Onsager's bound for 95 ions in an anisotropic harmonic trap

95 classical point ions move in three dimensions: 50 of kind A (charge q = 1), 25 of kind B (charge q = 4) and 20 of kind C (charge q = 6). A pair at distance r has the energy qq′/r, and the trap gives each particle q(2x² + 3y² + 4z²)/2. Enclose the lowest energy E₀.

Bounds are rounded outwards (lower ones down, upper ones up), and the balanced spring constants down. Gaps come from the printed bounds.

Onsager's idea is to smear each charge over a ball of radius a. By Newton's theorem that can only lower the repulsions, and it adds the self-energy 3q²/(5a). The result is a charged fluid, whose energy is convex in its density, so it can't lie below the fluid's equilibrium.

The fluid. A uniform ellipsoid with charge Q = 270 cancels the trap if its semi-axes have the product 3Q/9 = 90 and its depolarizing factors are 2/9, 1/3 and 4/9. The semi-axes X, Y, Z = 6.04231, 4.37751, 3.40262 balance spring constants of 1.99999, 2.99998, 3.99999, just below the true ones, which keeps the bound valid. Its energy is 0.9Q² R_F(X², Y², Z²) = 65610 × 0.21829337 ≈ 14322.228, with Carlson's elliptic integral.

Smearing also raises a particle's trap energy by (9/10)qa². The two costs are least at a³ = (1/3)q, when the ball has the fluid's density, and then total 0.9q²/a. The table uses the unrounded a.
kind | a | cost each | cost in all
A | 0.6934 | 1.29802 | 64.901
B | 1.1006 | 13.08327 | 327.082
C | 1.2599 | 25.7159 | 514.318
Subtracting 906.301 gives E₀ ≥ 13415.92.

The best of 300 numerical descents gives 13415.92 ≤ E₀ ≤ 13425.38. Smearing adds 67.13 to each of its second moments Σqx², which the table compares with the fluid's.
axis | fluid's edge | farthest particle | fluid's moment | crystal's | smeared crystal's
x | 6.04 | 5.33 | 1972 | 1904 | 1971
y | 4.38 | 3.86 | 1035 | 968.3 | 1035
z | 3.40 | 2.90 | 625.2 | 559.1 | 626.2

Overlapping balls account for 14.3% of the gap (uncertified, from unrounded values): 28 AA pairs within 1.39, the closest at 1.06 (0.5%); 85 AB pairs within 1.79, the closest at 1.45 (2.0%); 86 AC pairs within 1.95, the closest at 1.61 (2.9%); 41 BB pairs within 2.20, the closest at 1.83 (2.2%); 63 BC pairs within 2.36, the closest at 1.94 (4.1%) and 34 CC pairs within 2.52, the closest at 2.12 (2.6%). The rest is the smeared crystal's energy above the fluid's. Relative to the correlation energy, 896.8, by which the crystal undercuts the 14322.228 of the fluid, the gap is 1.1%. Other shapes, each at its best size, do no better:
smearing | lower bound | gap
hollow spheres | 13370.6 | 6.1%
Gaussian clouds | 13385.1 | 4.5%
balls of one radius, 1.13 | 13390.7 | 3.9%

By the virial theorem the trap holds a third of E₀, so in any ground state its energy is between 4471.97 and 4475.13.